7 repelling beads joined by 11 springs

Classical beads a to g move in three dimensions. Each of the springs ab, bc, bd, be, bf, cd, cf, de, df, ef, fg has the energy r²/2, and each of the 21 pairs of beads adds 1/r, r being their distance. Springs can cross. Enclose the lowest energy E₀.

Bounds are rounded outwards (lower ones down, upper ones up), the best c down, and energies in other dimensions up. Gaps come from the printed bounds.

For any w > 0, 1/r ≥ m(w) − wr²/2 with m = (3/2)w^(1/3), and equality at w = 1/r³. Giving each pair a weight w leaves Σ m(w) plus a quadratic form in the positions, with the matrix Ω = L − L(w), where L is the springs' graph Laplacian and L(w) that of the weights. So Ω ⪰ 0 proves E₀ ≥ Σ m(w).

Equal weights. The degrees are 1, 5, 3, 4, 3, 5, 1, and det(λ − L) = λ(λ − 3)(λ − 5)(λ² − 7λ + 5)(λ² − 7λ + 7). Its lowest nonzero root, 0.8074, must cover the eigenvalue 7w of L(w), so w = 0.1153 (rounded down) and E₀ ≥ 15.33.

Paths. There are 11, 9, 1 pairs at graph distances D = 1, 2, 3. Try w = c/D³. By Cauchy–Schwarz a pair's r² is at most D times the sum of r² along a shortest path, so it loads each spring there by c/D², shared equally among such paths. The loads, divided by c, are
ab fg: 1 + 4/4 + 1/9 = 2.1111
bf: 1 + 2/4 + 1/9 = 1.6111
bc be cf ef: 1 + (4/3)/4 = 1.3333
bd df: 1 + 1/4 = 1.25
cd de: 1 + (1/3)/4 = 1.0833
Loads up to 1 keep Ω ⪰ 0, so c ≈ 0.4737. The unrounded c gives m ≈ 1.1693, 0.5846, 0.3898 and E₀ ≥ 18.51. Testing Ω directly allows c = 0.5717, for 19.71.

Free weights. E is convex in the Gram matrix of the beads, so its minimum in 6 dimensions is easy to find, and its unrounded distances give the best w, here rounded down.
pairs | D | r | w | m
ab fg | 1 | 1.343 | 0.412 | 1.11615
bc be cf ef | 1 | 1.108 | 0.734 | 1.35308
bd df | 1 | 1.041 | 0.886 | 1.44069
bf | 1 | 1.197 | 0.583 | 1.25309
cd de | 1 | 1.012 | 0.965 | 1.48229
ac ae cg eg | 2 | 2.206 | 0.0931 | 0.67984
ad dg | 2 | 2.294 | 0.0828 | 0.65378
af bg | 2 | 2.489 | 0.0648 | 0.60249
ce | 2 | 1.741 | 0.189 | 0.86082
ag | 3 | 3.669 | 0.0202 | 0.40852
Ω has the diagonal 0.234, 1.586, 0.192, 0.132, 0.192, 1.586, 0.234, and exact elimination finds only the positive pivots 0.234, 0.109, 0.145, 0.01, 0.005, 0.003. So E₀ ≥ 21.2449. Weights of 14 digits (<0.01 s) give 21.251932, and with the best of 150 descents in 3D,
21.251932 ≤ E₀ ≤ 21.251933.

Relative to the upper bound, the gap is 28% with equal weights, 13% with paths, 7.3% with the best c and under 0.0001% with free weights. The relaxed optimum spans 3 dimensions (numerically), with Σx² = 7.45, 1.52, 1.47 along its principal axes. The best energies found in 1D (25.2785) and in 2D (21.7059) obey the same bound.